Second-order bounds on the number of promoted electrons in BeH₂

BeH₂ is linear, in the order H–Be–H along z. It has Be–H = 1.33 Å. Ĥ is the Coulomb Hamiltonian of 4 electrons in all 12 6-31G orbitals outside a frozen core of 2 electrons, where Hartree–Fock (RHF) fills 2σg² 1σu². Its rounded integrals define a finite-basis problem, not the continuum one. Energies are in Eh, with totals counted from E(RHF) = −15.759 Eh. The Fock levels are 2σg −0.486 (57% on H), 1σu −0.447 (51% on H), 1πu 0.089 (100% on Be), 3σg 0.204, 2σu 0.290, 4σg 0.438, 2πu 0.471, 3σu 0.586, 5σg 1.215 and 4σu 1.467. Percentages are uncertified weights of orbitals on sets of like atoms and, below, of vectors in excitations i → a of the RHF determinant (only the largest are listed).

ψ is the lowest of 332 ¹Ag states (in D₂h), and A is the number of promoted electrons, the total occupation of the orbitals that RHF leaves empty. Operators are projected on these states. Enclose ⟨A⟩ in ψ with a width quadratic in the error of the trial states φ: the normalized Møller–Plesset wavefunctions through a given order. A sharp floor under the second level may be used. Bounds are rounded outwards. Widths are taken from the printed bounds; other table entries, intermediate steps and diagnostics use unrounded values.

As exceptions, shares of the width and ratios quoted in the text come from the printed numbers. The bound s on the sine of φ's angle to ψ is rounded up.

The one-electron matrix of A has the rounded eigenvalues 0 (×2), 1 (×10). Filling the unrounded ones from either end with 2 pairs gives A₋ = 0 ≤ A ≤ A₊ = 4. The second ¹Ag level (61% 2σg → 3σg), rounded down, is β = 0.364. A verified Cholesky factorization of Ĥ − β plus a rank-one term proves that only ψ lies below it (this step needs the whole matrix, and is not timed below). Let E and a be the means in φ, r = (Ĥ − E)φ, σ = ‖r‖ and f = (A − a)φ. By Temple and Eckart, the sine of φ's angle to ψ is at most s = σ/√(σ² + (β − E)²).

For x ⊥ φ, subtracting [Ĥ, |x⟩⟨φ| − |φ⟩⟨x|] from A leaves ⟨A⟩ unchanged since ψ is an eigenstate (the hypervirial theorem). In φ, the mean becomes a′ = a − 2⟨r, x⟩ and the spread ρ = ‖f − Kx‖, where K is Ĥ − E projected off φ. Splitting ψ along and across φ then puts ⟨A⟩ between a′ ∓ 2sρ + s²(A∓ − a′ ∓ 2σ‖x‖), and solving Kx ≈ f removes the term linear in s.

Order 3 has E = −0.0399 and σ = 0.01376, so s = 0.01376/√(0.01376² + 0.4039²) ≈ 0.0341. It has a = 0.05357, ‖f‖ = 0.3243 and ⟨r, f⟩ = −0.00262. On f, K has mean 1.3950 and root mean square 1.5421, so the best multiple is x = (1.3950/1.5421²) f = 0.587 f, with ρ = 0.3243×√(1 − (1.3950/1.5421)²) ≈ 0.138. With x minimizing ρ among m vectors f, Kf, …:
m | ms | ρ | ‖x‖ | a′ | 2sρ | lower | upper
0 | – | 0.324 | 0 | 0.05357 | 0.0221 | 0.031 | 0.081
1 | 3 | 0.138 | 0.190 | 0.05664 | 0.00941 | 0.047 | 0.071
2 | 11 | 0.0614 | 0.266 | 0.05832 | 0.00418 | 0.054 | 0.068
4 | 20 | 0.0263 | 0.308 | 0.05944 | 0.00179 | 0.0575 | 0.0659
8 | 29 | 0.00220 | 0.333 | 0.06009 | 0.000150 | 0.0598 | 0.0649
16 | 37 | 9.68×10⁻⁶ | 0.334 | 0.06009 | 6.59×10⁻⁷ | 0.0600 | 0.0647

At m = 8 the bounds are 0.06009 − 0.000150 − 0.00116×(0.060 + 0.0092) and 0.06009 + 0.000150 + 0.00116×(3.940 + 0.0092). The two terms in ρ are then 5.9% of the width, against 88% at m = 0. The last x is 26% 2σg² → 1πu², 16% 1σu² → 3σg² and 7.4% 2σg → 3σg, and its largest contributions to a′ − a are 0.00098 (1σu² → 3σg²), 0.00091 (2σg² → 1πu²) and 0.00043 (1σu² → 3σg 5σg).

Diagonalization gives 0.060839, from which these errors are counted. Each row uses the first m within 15% of its best width, and the last column divides its width by 0.0608, the distance from RHF's 0 to the uncertified true 0.0608 (A₋ or A₊ marks a bound no better than that):
φ | dimension | σ | s | error of a | of the last a′ | width at m = 0 | m used | lower | upper | relative width
RHF | 1 | 0.256 | 0.576 | −0.061 | −0.061 | 1.4 | 0 | A₋ | 1.4 | 23
order 1 | 61 | 0.0764 | 0.188 | −0.033 | −0.0091 | 0.26 | 4 | 0.04 | 0.20 | 2.6
order 2 | 332 | 0.0296 | 0.0733 | −0.015 | −0.0023 | 0.12 | 8 | 0.057 | 0.081 | 0.39
order 3 | 332 | 0.0138 | 0.0341 | −0.0073 | −0.00075 | 0.050 | 8 | 0.0598 | 0.0649 | 0.084
order 4 | 332 | 0.00726 | 0.0180 | −0.0038 | −0.00026 | 0.027 | 8 | 0.0604 | 0.0620 | 0.026
order 6 | 332 | 0.00246 | 0.00609 | −0.0012 | −3.6×10⁻⁵ | 0.0086 | 16 | 0.06079 | 0.06095 | 0.0026
order 8 | 332 | 0.000907 | 0.00225 | −0.00044 | −5.1×10⁻⁶ | 0.0032 | 16 | 0.060833 | 0.060854 | 0.00035

For RHF the commutator gains less than 15%. From order 1 to order 8, s falls 84-fold, the plain width 81-fold and the corrected one 7600-fold. Every other configuration has A ≥ 1, so the RHF determinant has a weight of at least 0.939146 in ψ. The largest changes of occupation from RHF are 2σg −0.032, 1σu −0.028, 1πu +0.011, 3σg +0.017 and 3σu +0.009 (uncertified).

Changing Be–H from 1.33 Å, with new orbitals, order 8 gives:
Be–H | RHF | range | s | m | ρ | a′ | lower | upper
1.20 Å | 0 | [0, 4] | 0.0018 | 16 | 9.6×10⁻⁶ | 0.052852 | 0.052851 | 0.052864
1.60 Å | 0 | [0, 4] | 0.0049 | 16 | 2.3×10⁻⁵ | 0.092553 | 0.092550 | 0.092644
1.80 Å | 0 | [0, 4] | 0.0098 | 16 | 4.0×10⁻⁵ | 0.13666 | 0.13664 | 0.13703
2.10 Å | 0 | [0, 4] | 0.032 | 16 | 0.00022 | 0.2633 | 0.2629 | 0.2672

So ⟨A⟩ rises at each step from 1.20 Å to 2.10 Å.